Weighted clusters for the spin-1/2 Heisenberg model on the stacked prismatic pentagonal lattice, J = (1, 1, 1, 1, 1)

Spins 1/2 sit on the infinite stacked prismatic pentagonal lattice (identical layers directly above each other). Its 3D cell has three sites (A, B1, B2), and B2(−1,0,0) is B2 shifted by (−1,0,0) cells. Each cell's eight bonds form five symmetry classes:
class 1, J₁ = 1: B1–B2, B1–B2(−1,0,0) (in a layer, making chains)
class 2, J₂ = 1: A–B1, A–B2(0,−1,0) (in a layer, making three-site paths)
class 3, J₃ = 1: A–A(1,0,0) (in a layer, making chains)
class 4, J₄ = 1: B1–B1(0,0,1), B2–B2(0,0,1) (between layers, making chains)
class 5, J₅ = 1: A–A(0,0,1) (between layers, making chains)
H = Σ J Sᵢ·Sⱼ counts each bond once, with ħ = 1. Bound the ground-state energy per site, e.

Bounds are rounded outwards (lower ones down, upper ones up). Unless stated otherwise, gaps and percentages come from the printed numbers.

Let c₁, c₂, c₃, c₄, c₅ be the means of ⟨S·S⟩ over each class. Then e = (2/3)c₁ + (2/3)c₂ + (1/3)c₃ + (2/3)c₄ + (1/3)c₅. Adding angular momenta shows 2c₁ + c₂ + 2c₄ ≥ −7/4 on a five-arm star (B1, A, B2, B1(0,0,1), B1(0,0,−1), B2(−1,0,0)) and 2c₂ + 2c₃ + 2c₅ ≥ −2 on a six-arm star (A, B1, A(1,0,0), A(−1,0,0), A(0,0,1), A(0,0,−1), B2(0,−1,0)). Multiplying by 1/3 and 1/6 and summing gives e ≥ −0.9167.

Any state bounds e from above. These repeat a unit along the given cell vectors, perhaps with commuting or disjoint gates on top, so that interval arithmetic can evaluate them on the infinite lattice.
optimized unit | repeated by | e ≤
twelve unentangled spins | (2,0,0) (1,−1,1) (0,0,2) | −0.5690
twelve spins with 32 commuting gates exp(−iθSᶻSᶻ), one a bond, in local axes | (2,0,0) (1,−1,1) (0,0,2) | −0.7049
one 12-site cluster | (2,0,0) (1,−1,1) (0,0,2) | −0.6577
one 12-site cluster joined by three 4-site gates | (2,0,0) (1,−1,1) (0,0,2) | −0.7034

For Anderson's cluster bound, spread one cell's total couplings, 2 for c₁, 2 for c₂, 1 for c₃, 2 for c₄ and 1 for c₅, over the matching terms in a cluster, to make an operator W. Averaged over its symmetry copies, ⟨W⟩ = 3e in the ground state, so e ≥ λ/3 for its lowest eigenvalue λ. The weights can be tuned, and other terms added with weights that cancel over equivalent places, since neither changes that average. These are four of 20 clusters tried with tuned weights, each the best trade-off of bound and simplicity in its size range, except II, picked as a weaker contrast:
I, B1 with its five neighbours and six further sites: B1, A, B2, B2(−1,0,0), B1(0,0,1), B1(0,0,−1), A(0,0,1), A(0,0,−1), B1(1,0,0), B1(−1,0,0), A(1,0,0), A(−1,0,0)
II, a class-2 bond with eight of its nine neighbours and two further sites: A, B1, A(0,0,1), A(0,0,−1), B1(0,0,1), B1(0,0,−1), B2, B2(−1,0,0), A(1,0,0), A(−1,0,0), B1(0,0,2), B1(0,0,−2)
III, B1 with its five neighbours and eight further sites: B1, A, B2, B2(−1,0,0), B1(0,0,1), B1(0,0,−1), A(0,0,1), A(0,0,−1), B1(1,0,0), B1(−1,0,0), A(1,0,0), A(−1,0,0), A(0,1,0), A(−1,1,0)
IV, B1 with its five neighbours and nine further sites: B1, A, B2(0,−1,0), B2, B2(−1,0,0), B1(0,0,1), B1(0,0,−1), A(0,0,1), A(0,0,−1), B1(1,0,0), B1(−1,0,0), A(1,0,0), A(−1,0,0), A(0,1,0), A(−1,1,0)

The table has certified lower bounds on e, with the number of free weights in brackets. The gap is from a row's best bound to the best trial state's energy, relative to that energy's magnitude, 0.7049.
cluster | sites | bonds by class | equal weights | tuned weights | added pair terms | added four-site terms | gap | seconds
I | 12 | 4+5+2+2+2 | −0.9901 | −0.8803 (3) | −0.8404 (8) | −0.8399 (14) | 19% | 0.9
II | 12 | 2+3+2+4+2 | −1.0218 | −0.9284 (2) | −0.8433 (7) | −0.8416 (25) | 19% | 2
III | 14 | 4+7+3+2+2 | −1.0009 | −0.8739 (5) | −0.8378 (16) | not run | 19% | 2
IV | 15 | 4+8+3+2+2 | −0.9964 | −0.8611 (6) | −0.8197 (19) | not run | 16% | 16
On IV, tuned weights close 46% of the gap from −0.9964 and added pair terms 14%.

Number the sites of IV from 1 to 15. Each row's terms share its weight evenly.
for | terms | equal weight | mean in a ground state of that W | tuned weight
c₁ | 1–4, 1–5 | 1 | −0.111 | 1.64
c₁ | 4–10, 5–11 | 1 | −0.674 | 0.36
c₂ | 1–2 | 0.25 | −0.139 | 1.2
c₂ | 2–3 | 0.25 | −0.255 | 0.32
c₂ | 4–14, 5–15 | 0.5 | −0.134 | 0.18
c₂ | 6–8, 7–9 | 0.5 | −0.372 | 0.02
c₂ | 10–12, 11–13 | 0.5 | −0.166 | 0.28
c₃ | 2–12, 2–13 | 2/3 | −0.270 | 0.95
c₃ | 14–15 | 1/3 | −0.702 | 0.05
c₄ | 1–6, 1–7 | 2 | −0.475 | 2
c₅ | 2–8, 2–9 | 1 | −0.405 | 1
Equal weights let c₁ be −0.674 on 4–10 but −0.111 on the equivalent 1–4. Tuning gives these two terms the weights 0.18 and 0.82, and both means become −0.286 in a mixture of the tuned W's lowest states. For total Sᶻ = 1/2, 3/2, 5/2, 7/2, 9/2, W's lowest levels are −2.5834, −2.5834, −2.5537, −2.4243, −2.2282, and no other sector goes below the least of them. With these rounded weights, interval Cholesky factorization proves W ≥ −2.5835, so e ≥ −0.8612. The table's −0.8611 comes from a separate certificate, with the weights tuned to seven decimals.

That optimum still tells apart operators that the lattice makes equivalent. Added terms equalize the sets (a), (b) and (c) in turn, each the best of up to four tried, using seven of the 13 further free weights.
set | added terms | mean just before its turn | weight
(a) | S·S on 1–12, 1–13 | 0.133 | 0.1
(a) | S·S on 2–10, 2–11 | 0.037 | −0.18
(a) | S·S on 3–12, 3–13 | 0.216 | 0.24
(a) | S·S on 4–15, 5–14 | −0.041 | −0.16
(b) | S·S on 1–14, 1–15 | 0.039 | −0.25
(b) | S·S on 2–4, 2–5 | 0.133 | 0.54
(b) | S·S on 4–12, 5–13 | −0.036 | −0.27
(b) | S·S on 10–14, 11–15 | 0.142 | −0.02
(c) | S·S on 1–10, 1–11 | 0.107 | −0.3
(c) | S·S on 4–5 | 0.157 | 0.3
The eleven earlier weights are now 2, 0, 1.5, 0.46, 0, 0.03, 0.01, 0.99, 0.01, 2, 1. With this rounding, W ≥ −2.4642, so e ≥ −0.8214, a gain of 0.0398. With unrounded weights, the three steps bring 56%, 38% and 6% of the gain. The table's −0.8197 comes from a separate certificate, with all 19 free weights tuned to seven decimals.

The best lower bound is the table's entry for IV with added pair terms, whose certificate isn't printed. So −0.8197 ≤ e ≤ −0.7049, which is 0.1359 to 0.2507 below the unentangled state's −0.5690. Diagonalizing 15 sites with periods (2,0,−1) (1,0,2) (0,1,1) gives an uncertified −0.6938, which the upper bound rules out for the infinite lattice.
uncertified mean | optimum of cluster IV | best trial state | difference × coefficient in e
c₁ | −0.2978 | −0.2661 | 0.0211
c₂ | −0.2472 | −0.2140 | 0.0221
c₃ | −0.2614 | −0.2127 | 0.0162
c₄ | −0.3733 | −0.3162 | 0.0381
c₅ | −0.3609 | −0.3096 | 0.0171
The last column adds up to 0.1146, which differs from cluster IV's gap of 0.1148 owing to rounding.

Retuning cluster I, without added terms, at other values of J₅ gives these bounds, beside some of its uncertified means:
J₅ | e ≥ | c₅
0.25 | −0.8020 | −0.24
0.5 | −0.8246 | −0.30
0.75 | −0.8511 | −0.34
1.25 | −0.9115 | −0.38
1.5 | −0.9443 | −0.40
2 | −1.0129 | −0.42